A sum of squares for a p-wave superconductor on the complete bipartite graph of 2 + 3 sites

The c are fermion operators, and n = c†c. The number of particles is free. Enclose the lowest eigenvalue E₀ of
  (a) H = −n₁ − n₂ − 2n₃ − 2n₄ − 2n₅ + (2c₃c₁ + 2c₄c₁ + 2c₅c₁ + 2c₃c₂ + 2c₄c₂ + 2c₅c₂ − 2c†₁c₃ − 2c†₁c₄ − 2c†₁c₅ − 2c†₂c₃ − 2c†₂c₄ − 2c†₂c₅ + h.c.)
  (b) H = −n₁ − n₂ − n₃ − n₄ − n₅ + (c₃c₁ + c₄c₁ + c₅c₁ + c₃c₂ + c₄c₂ + c₅c₂ − 2c†₁c₃ − 2c†₁c₄ − 2c†₁c₅ − 2c†₂c₃ − 2c†₂c₄ − 2c†₂c₅ + h.c.)

Bounds are rounded outwards (lower ones down, upper ones up). Unless stated otherwise, percentages come from the rounded numbers as printed.

(a) The aim is to write the energy as a constant plus squares A†A, whose means cannot be negative. H is unchanged by complex conjugation and the site permutations (3 4 5), (1 2) and (3 4). Average the ground state over the group that these generate, and write ≃ between operators that then have equal means. Then H ≃ −2n₁ − 6n₃ + 24c₃c₁ − 24c†₁c₃. Take
  A₁ = c₁ + 2c†₃
    A₁†A₁ = 4 + n₁ − 4n₃ + (2c₃c₁ + h.c.) ≃ 4 + n₁ − 4n₃ + 4c₃c₁
  A₂ = 2c₁ + 2c₂ − 2c₃ − 2c₄ − 2c₅ + c†₁ + 4c†₂ + 6c†₃ + 2c†₄
    A₂†A₂ = 57 + 3n₁ − 12n₂ − 32n₃ + 4n₅ + (6c₂c₁ + 14c₃c₁ + 6c₄c₁ + 2c₅c₁ + 20c₃c₂ + 12c₄c₂ + 8c₅c₂ + 8c₄c₃ + 12c₅c₃ + 4c₅c₄ − 10c†₁c₃ − 6c†₁c₄ − 4c†₁c₅ − 28c†₂c₃ − 12c†₂c₄ − 4c†₂c₅ − 8c†₃c₄ + 4c†₃c₅ + 4c†₄c₅ + h.c.) ≃ 57 − 9n₁ − 28n₃ + 124c₃c₁ − 128c†₁c₃
Let W = 3A₁†A₁ + 3A₂†A₂, and compare it with the energy term by term:
operator | coefficient in W | in 16H
c†₁c₃ | 3·(−128) = −384 | −384
c₃c₁ | 3·4 + 3·124 = 384 | 384
n₁ | 3 + 3·(−9) = −24 | −32
n₃ | 3·(−4) + 3·(−28) = −96 | −96
1 | 3·4 + 3·57 = 183 | 0
So 16H ≃ W − 183 − 8n₁. As ⟨W⟩ ≥ 0 and products of n's have means in [0, 1] and the other terms in [−½, ½], E₀ ≥ (−183 − 8)/16 = −191/16 = −11.9375.

For an upper bound, take the state (unnormalized; a ket lists its sites' occupations, and its own creation operators stand in the order of those sites):
  2|10110⟩ − 2|10101⟩ + 2|10011⟩ − 2|01110⟩ + 2|01101⟩ − 2|01011⟩ − 7|11111⟩ on sites 1, 2, 3, 4 and 5, with ⟨c†₁c₃⟩ = ⟨c†₁c₄⟩ = ⟨c†₁c₅⟩ = ⟨c†₂c₃⟩ = ⟨c†₂c₄⟩ = ⟨c†₂c₅⟩ = 0, ⟨c₃c₁⟩ = ⟨c₄c₁⟩ = ⟨c₅c₁⟩ = ⟨c₃c₂⟩ = ⟨c₄c₂⟩ = ⟨c₅c₂⟩ = −14/73, ⟨n₁⟩ = ⟨n₂⟩ = 61/73, ⟨n₃⟩ = ⟨n₄⟩ = ⟨n₅⟩ = 65/73
This gives 0 from the hopping, 24·(−14/73) = −336/73 from the pairing and −2·(61/73) − 6·(65/73) = −512/73 from the site terms. So ⟨H⟩ = −848/73 ≤ −11.6164.

Hence −11.9375 ≤ E₀ ≤ −11.6164, a gap of 7.0% of the energy that the trial state gains by hopping and pairing (4.603). Numerically (uncertified) E₀ ≈ −11.6235, so the lower bound has 98% of the slack. Of the unrounded lower bound's slack in the ground state, in shares rounded to add up, the squares in turn hold 31%, 41%, and the leftover terms 28%.

(b) Average as before. Then H ≃ −2n₁ − 3n₃ + 12c₃c₁ − 24c†₁c₃. Take
  A₁ = 4c†₁ + 5c†₂ + 5c†₃ + 7c†₄
    A₁†A₁ = 115 − 16n₁ − 25n₂ − 25n₃ − 49n₄ − (20c†₁c₂ + 20c†₁c₃ + 28c†₁c₄ + 25c†₂c₃ + 35c†₂c₄ + 35c†₃c₄ + h.c.) ≃ 115 − 41n₁ − 74n₃ − 40c†₁c₂ − 216c†₁c₃ − 70c†₃c₄
  A₂ = 4c₁ + 3c₂ − 3c₃ − 3c₄ − 3c₅ + 5c†₁ + c†₄ + 4c†₅
    A₂†A₂ = 42 − 9n₁ + 9n₂ + 9n₃ + 8n₄ − 7n₅ − (15c₂c₁ − 15c₃c₁ − 19c₄c₁ − 31c₅c₁ − 3c₄c₂ − 12c₅c₂ + 3c₄c₃ + 12c₅c₃ + 9c₅c₄ − 12c†₁c₂ + 12c†₁c₃ + 17c†₁c₄ + 32c†₁c₅ + 9c†₂c₃ + 9c†₂c₄ + 9c†₂c₅ − 9c†₃c₄ − 9c†₃c₅ − 5c†₄c₅ + h.c.) ≃ 42 + 10n₃ + 160c₃c₁ + 24c†₁c₂ − 176c†₁c₃ + 46c†₃c₄
Let W = 2A₁†A₁ + 3A₂†A₂:
operator | in W | in 40H
c†₁c₃ | 2·(−216) + 3·(−176) = −960 | −960
c₃c₁ | 3·160 = 480 | 480
n₁ | 2·(−41) = −82 | −80
n₃ | 2·(−74) + 3·10 = −118 | −120
c†₁c₂ | 2·(−40) + 3·24 = −8 | 0
c†₃c₄ | 2·(−70) + 3·46 = −2 | 0
1 | 2·115 + 3·42 = 356 | 0
So 40H ≃ W − 356 + 2n₁ − 2n₃ + 8c†₁c₂ + 2c†₃c₄. Thus E₀ ≥ (−356 − 2 − 4 − 1)/40 = −9.075.

For an upper bound, take the state:
  4|11110⟩ − 4|11101⟩ + 4|11011⟩ + 5|10111⟩ − 5|01111⟩ on sites 1, 2, 3, 4 and 5, with ⟨c†₁c₃⟩ = ⟨c†₁c₄⟩ = ⟨c†₁c₅⟩ = ⟨c†₂c₃⟩ = ⟨c†₂c₄⟩ = ⟨c†₂c₅⟩ = 10/49, ⟨c₃c₁⟩ = ⟨c₄c₁⟩ = ⟨c₅c₁⟩ = ⟨c₃c₂⟩ = ⟨c₄c₂⟩ = ⟨c₅c₂⟩ = 0, ⟨n₁⟩ = ⟨n₂⟩ = 73/98, ⟨n₃⟩ = ⟨n₄⟩ = ⟨n₅⟩ = 41/49
This gives −24·(10/49) = −240/49 from the hopping, 0 from the pairing and −2·(73/98) − 3·(41/49) = −4 from the site terms. So ⟨H⟩ = −436/49 ≤ −8.8979.

Hence −9.075 ≤ E₀ ≤ −8.8979, a gap of 3.6% of the energy that the trial state gains by hopping and pairing (4.898). Numerically E₀ ≈ −8.8990, so the lower bound has over 99% of the slack. The squares hold 4%, 32%, and the leftover terms 64%.